Ising model on the stretched triangular lattice, with J₁, J₂, J₃, W₁, W₂ and h

The infinite stretched triangular lattice consists of the integer points (x, y) with x + y even, with metric R² = x² + 5y². Each site has a spin σ = ±1, and H = Σ J σᵢσⱼ + Σ W σᵢσⱼσₖ − Σ h σᵢ, counting each pair once, with couplings labelled by symmetry class. W₁ acts on every image of the triangle (0,0), (2,0), (1,1) (2 per site). W₂ acts on every image of the triangle (−2,0), (0,0), (1,1) (4 per site).

class | R² | example | pairs per site
1 | 4 | (0,0) to (2,0) | 1
2 | 6 | (0,0) to (1,1) | 2
3 | 14 | (0,0) to (3,1) | 2

Bound the ground-state energy per site, E₀, for (J₁, J₂, J₃, W₁, W₂, h) = (5, 1, 1, −2, 1, 7), (10, −5, 3, −3, −1, 1) and (3, 1, 1, 1, 1, 7).

With spatial averages M = ⟨σ⟩, C = ⟨σᵢσⱼ⟩ and T = ⟨σᵢσⱼσₖ⟩, the energy per site is E = J₁C₁ + 2J₂C₂ + 2J₃C₃ + 2W₁T₁ + 4W₂T₂ − hM. An inequality that holds in every state of a small cluster can be averaged over all the cluster's symmetry images. That makes it a linear constraint on these moments in any configuration, periodic or not. Below, a, b, c, … are the values on a cluster's sites, in order, and brackets give the classes of their pairs. Each step adds a constraint that the last optimum violates, and minimizes E again. The steps were picked from a wider search, with the final certificate known.

For (5, 1, 1, −2, 1, 7), E = −7M + 5C₁ + 2C₂ + 2C₃ − 4T₁ + 4T₂. Term by term, E ≥ −24 at the moments (M, C₁, C₂, C₃, T₁, T₂) = (1, −1, −1, −1, 1, −1).
On the pair a (0,0), b (2,0) [in class 1], L₁ = ⟨(1−a)(1−b)⟩ = 1 − 2M + C₁ ≥ 0. It was −2 at the last optimum; now linear programming gives E ≥ −17 at (0, −1, −1, −1, 1, −1).
On the triangle a (−2,0), b (0,0), c (1,1) [ab in class 1; bc in 2; ac in 3], ⟨(a+b+c)²⟩ = 3 + 2C₁ + 2C₂ + 2C₃ ≥ 1, as the sum is odd, so L₂ = 1 + C₁ + C₂ + C₃ ≥ 0. It was −2; now E ≥ −14 at (1, 1, −1, −1, 1, −1).
On (0,0), (3,1) [in class 3], L₃ = ⟨(1−a)(1−b)⟩ = 1 − 2M + C₃ ≥ 0. It was −2; now E ≥ −27/2 at (1/2, 0, −1, 0, 1, −1).
On (0,0), (1,1) [in class 2], L₄ = ⟨(1−a)(1−b)⟩ = 1 − 2M + C₂ ≥ 0. It was −1; now E ≥ −40/3 at (1/3, −1/3, −1/3, −1/3, 1, −1).
On (0,0), (2,0), (1,1) [ab in 1; ac, bc in 2; abc in T₁], L₅ = ⟨(1−a)(1−b)(1−c)⟩ = 1 − 3M + C₁ + 2C₂ − T₁ ≥ 0. It was −2; now E ≥ −118/9 at (1/9, −7/9, 5/9, −7/9, 1, −1).
On the sites of L₅, L₆ = ⟨(1+a)(1+b)(1−c)⟩ = 1 + M + C₁ − 2C₂ − T₁ ≥ 0. It was −16/9; now E ≥ −10 at (1/5, −3/5, 1/5, −3/5, 1/5, −1).
On (−2,0), (0,0), (1,1) [ab in 1; bc in 2; ac in 3; abc in T₂], L₇ = ⟨(1−a)(1+b)(1−c)⟩ = 1 − M − C₁ − C₂ + C₃ + T₂ ≥ 0. It was −2/5; now E ≥ −68/7 at (1/7, −5/7, 1/7, −3/7, 1/7, −1).
On the sites of L₇, L₈ = ⟨(1+a)(1+b)(1+c)⟩ = 1 + 3M + C₁ + C₂ + C₃ + T₂ ≥ 0. It was −4/7; now E ≥ −46/5 at (1/5, −3/5, 1/5, −1/5, 1/5, −1).
On the sites of L₇, L₉ = ⟨(1−a)(1−b)(1+c)⟩ = 1 − M + C₁ − C₂ − C₃ + T₂ ≥ 0. It was −4/5; now E ≥ −42/5 at (1/5, −3/5, 1/5, −3/5, 1/5, −3/5).
The certificate is E + 42/5 = (2/5)L₂ + (57/20)L₅ + (23/20)L₆ + (17/10)L₇ + (11/10)L₈ + (6/5)L₉, in which no term is negative. From above, a search of periodic cells suggests σ = −1 only where x ≡ 0, 1 mod 5 (5-site cell). Per cell 4 of 5, 4 of 10 and 8 of 10 pairs are antiparallel, which matches the optimum, so E₀ = −42/5.
Relative to the ordering energy (a uniformly random configuration’s energy minus this one’s), 42/5, the gap went 186%, 102%, 67%, 61%, 59%, 56%, 19%, 16%, 9.5%, 0, and dropping one constraint reopens it to 59% (L₅), 24% (L₆), 14% (L₇), 13% (L₈) or 9.5% (L₉). Dropping just L₂ costs nothing. For general couplings the multipliers are (3J₁ − 2J₂ + 6J₃ + 8W₁ − 8W₂ + h)/5 on L₂, (8J₂ + 12W₂ + h − 2J₁ − 4J₃ − 22W₁)/20 on L₅, (2J₁ − 8J₂ + 4J₃ − 18W₁ − 12W₂ − h)/20 on L₆, (6J₃ + 12W₂ + h − 2J₁ − 2J₂ − 2W₁)/10 on L₇, (4J₂ + 16W₂ − J₁ − 2J₃ − 6W₁ − 2h)/10 on L₈ and (3J₁ − 2J₂ − 4J₃ + 8W₁ + 12W₂ + h)/10 on L₉. Varying W₁ alone, the proof holds for −9/4 ≤ W₁ ≤ −13/18.

For (10, −5, 3, −3, −1, 1), E = −M + 10C₁ − 10C₂ + 6C₃ − 6T₁ − 4T₂. With L₁ to L₉, E ≥ −193/11 at (1/11, −9/11, 7/11, −9/11, −1, 1).
On (0,0), (2,0), (1,1) [ab in 1; ac, bc in 2], (a+b−c)² ≥ 1 gives L₁₀ = 1 + C₁ − 2C₂ ≥ 0. It was −12/11; now E ≥ −17 at (1/5, −3/5, 1/5, −3/5, 1/5, 1).
On the sites of L₇, L₁₁ = ⟨(1−a)(1−b)(1−c)⟩ = 1 − 3M + C₁ + C₂ + C₃ − T₂ ≥ 0. It was −8/5; now E ≥ −43/3 at (−1/3, −1/3, 1/3, −1, −1/3, 1).
On the sites of L₃, L₁₂ = ⟨(1+a)(1+b)⟩ = 1 + 2M + C₃ ≥ 0. It was −2/3; now E ≥ −40/3 at (0, 1/3, 2/3, −1, 0, 1).
On the sites of L₇, L₁₃ = ⟨(1+a)(1−b)(1+c)⟩ = 1 + M − C₁ − C₂ + C₃ − T₂ ≥ 0. It was −2; now E ≥ −38/3 at (0, −1/3, 1/3, −1, 0, 0).
The certificate is E + 38/3 = (11/6)L₂ + 6L₆ + (2/3)L₁₀ + (11/4)L₁₁ + (5/4)L₁₃ + (1/6)(1 + C₃). Take σ = −1 only where x ≡ 0, 1, 2 mod 6 (6-site cell). Per cell 4 of 6, 4 of 12 and 12 of 12 pairs are antiparallel, which matches the optimum, so E₀ = −38/3.
Relative to the ordering energy, 38/3, the gap went 39%, 34%, 13%, 5.3%, 0, and dropping one constraint reopens it to 62% (L₆), 5.3% (L₁₀), 34% (L₁₁) or 5.3% (L₁₃). Dropping just L₂ costs nothing. As M = (1/2)L₂ − (1/4)L₁₁ + (1/4)L₁₃ − (1/2)(1 + C₃), any configuration within ε of E₀ has −3ε ≤ M ≤ (3/11)ε.

For (3, 1, 1, 1, 1, 7), E = −7M + 3C₁ + 2C₂ + 2C₃ + 2T₁ + 4T₂. With L₁ to L₁₃, E ≥ −32/3 at (1/3, −1/3, −1/3, −1/3, −1, −1).
On the parallelogram a (0,0), b (2,0), c (−1,1), d (1,1) [ab, cd in 1; ac, ad, bd in 2; bc in 3], ⟨(a+b+c+d−1)²⟩ = 5 − 8M + 4C₁ + 6C₂ + 2C₃ ≥ 1, so L₁₄ = 2 − 4M + 2C₁ + 3C₂ + C₃ ≥ 0. It was −4/3; now E ≥ −44/5 at (1/5, −1/5, −1/5, −1/5, −1, −1).
On the parallelogram a (0,0), b (2,0), c (−1,1), d (1,1), add these lines, whose means follow the arrows:
  b + c → 2M
  ab + cd → 2C₁
  2ad + ac + bd → 4C₂
  abd + acd → 2T₁
  2(abc + bcd) → 4T₂
Over 2⁴ states the least sum is −2, so L₁₅ = 1 + M + C₁ + 2C₂ + T₁ + 2T₂ ≥ 0. It was −12/5; now E ≥ −88/13 at (7/13, 1/13, 1/13, 1/13, −1, −5/13).
On the sites of L₅, L₁₆ = ⟨(1−a)(1−b)(1+c)⟩ = 1 − M + C₁ − 2C₂ + T₁ ≥ 0. It was −8/13; now E ≥ −13/2 at (1/2, 0, 0, 0, −1/2, −1/2).
The certificate is E + 13/2 = (23/8)L₃ + (5/8)L₄ + (11/12)L₉ + (1/24)L₁₄ + (37/24)L₁₅ + (11/24)L₁₆. Take σ = −1 only at (0,0), with periods (4,0), (2,2) (4-site cell). Per cell 2 of 4, 4 of 8 and 4 of 8 pairs are antiparallel, which matches the optimum, so E₀ = −13/2.
Relative to the ordering energy, 13/2, the gap went 64%, 35%, 4.1%, 0, and dropping one constraint reopens it to 5.5% (L₄), 35% (L₁₅) or 4.1% (L₁₆). Dropping just L₃, L₉ or L₁₄ costs nothing. The simpler choice of σ = −1 only where x − y ≡ 0 mod 4 (2-site cell) has moments (0, −1, 0, 0, 0, 0), so the certificate's nonzero terms are L₃ = 1 and L₄ = 1, and it lies (23/8)·1 + (5/8)·1 = 7/2 above the lower bound.

The searches whose results were kept took 0.8 s.